Three proposed lower bounds for three attracting masses, 2, 2 and 9

In the 3D continuum (ħ = 1), three particles with masses 2, 2 and 9 have
H = p₁²/4 + p₂²/4 + p₃²/18 − 1/r₁₂ − 1/r₁₃ − 1/r₂₃.
E is the bottom of the spectrum at zero total momentum, with no exchange symmetry imposed.
Test these claims.
(a) Replace each −g/r by its tangent in r², −3g/(2d) + gr²/(2d³), with g/d³ = 0.06mᵢmⱼ. All six modes then have frequency √0.78, so E ≥ 3√0.78 − 1.5·(0.24^(1/3) + 1.08^(1/3) + 1.08^(1/3)).
(b) E is concave in the inverse masses and couplings, so they may be replaced by their means, 10/27 and 1. Hall and Post's bound then gives E ≥ −(9/8)·1²/(10/27).
(c) The local energy of exp(−r₁₂ − 18r₁₃/11 − 18r₂₃/11) is −47/22 − (9/11)·cos θ₁ − (9/11)·cos θ₂ − (36/121)·cos θ₃, with θᵢ the angle at i. A triangle's cosines sum to at most 3/2, at 60°, so E ≥ −47/22 − (9/11 + 9/11 + 36/121)/2.

Final and intermediate bounds are rounded outwards (lower ones down, upper ones up) unless marked otherwise, with their coefficients rounded in the safe direction. The gap comes from the printed bounds.

1. A trial state. Any state's mean energy bounds E from above. Put r₁₂ = x + y, r₁₃ = x + z, r₂₃ = y + z, with volume r₁₂r₁₃r₂₃ dx dy dz. For the weight exp(−αx − βy − γz), let Π = αβγ. In units of 1/Π³, the overlap (the integral of 1) is 2(α + β + γ)(αβ + αγ + βγ) − 4Π, and the integral of 1/r₁₂ is 2α²β² + (α + β + γ)Π. By parts, ψ = e^(−F) has ⟨p²⟩ = ⟨∇²F⟩/2. Take ψ = exp(−r₁₂/2 − r₁₃ − r₂₃).
ψ² has (α, β, γ) = (3, 3, 4), Π = 36 and overlap 2·10·33 − 4·36 = 516. 1/r₁₂ gives 2·9² + 360 = 522, 1/r₁₃ gives 2·12² + 360 = 648 and 1/r₂₃ gives 2·12² + 360 = 648.
Then p₁² gives (1/2)·522 + 648 = 909, p₂² gives (1/2)·522 + 648 = 909 and p₃² gives 648 + 648 = 1296. The kinetic energy is (1/4)·909 + (1/4)·909 + (1/18)·1296 = 1053/2 and the net attraction is 522 + 648 + 648 = 1818.
Multiplying the exponents by λ gives ⟨H⟩ ≤ 1.0204λ² − 3.5232λ. At λ ≈ 1.726, E ≤ −3.5232²/(4·1.0204) ≤ −3.041.

2. A bound that holds. Each of these momenta is conjugate to its pair's separation, and is squared using p₁ + p₂ + p₃ = 0:
k₁₂ = p₁/2 − p₂/2, k₁₂² = p₁²/2 + p₂²/2 − p₃²/4
k₁₃ = 0.72p₁ − 0.28p₃, k₁₃² = 0.72p₁² − 0.2016p₂² + 0.28p₃²
k₂₃ = 0.72p₂ − 0.28p₃, k₂₃² = −0.2016p₁² + 0.72p₂² + 0.28p₃²
The kinetic energy is at least 0.271k₁₂² + 0.22k₁₃² + 0.22k₂₃², term by term:
p₁²: (1/2)·0.271 + 0.72·0.22 − 0.2016·0.22 ≤ 1/4
p₂²: (1/2)·0.271 − 0.2016·0.22 + 0.72·0.22 ≤ 1/4
p₃²: −(1/4)·0.271 + 0.28·0.22 + 0.28·0.22 ≤ 1/18
As ak² − g/r ≥ −g²/(4a), E ≥ −(1/0.271 + 2/0.22)/4 = −9525/2981 ≥ −3.196.

3. The claims.
(a) comes to −1.361 (rounded down), and is false: the trial state lies at least 1.68 below it. −1/r is concave in r², so its tangents lie above it, and the number is an upper bound.
(b) comes to −3.038 (rounded down), and is false: the trial state lies at least 0.003 below it. Concavity runs the other way: the symmetric system is the mean of the six relabellings of this one, so its energy is at least E.
(c) comes to about −3.103, which the bounds here don't decide. The argument fails. With unequal weights the equilateral triangle isn't the worst: the cosine terms reach 9/11 + 9/11 − 36/121 ≈ 1.339, not 0.9669.

Result: −3.196 ≤ E ≤ −3.041. The gap is 5.1% of the trial state's total binding, 3.041.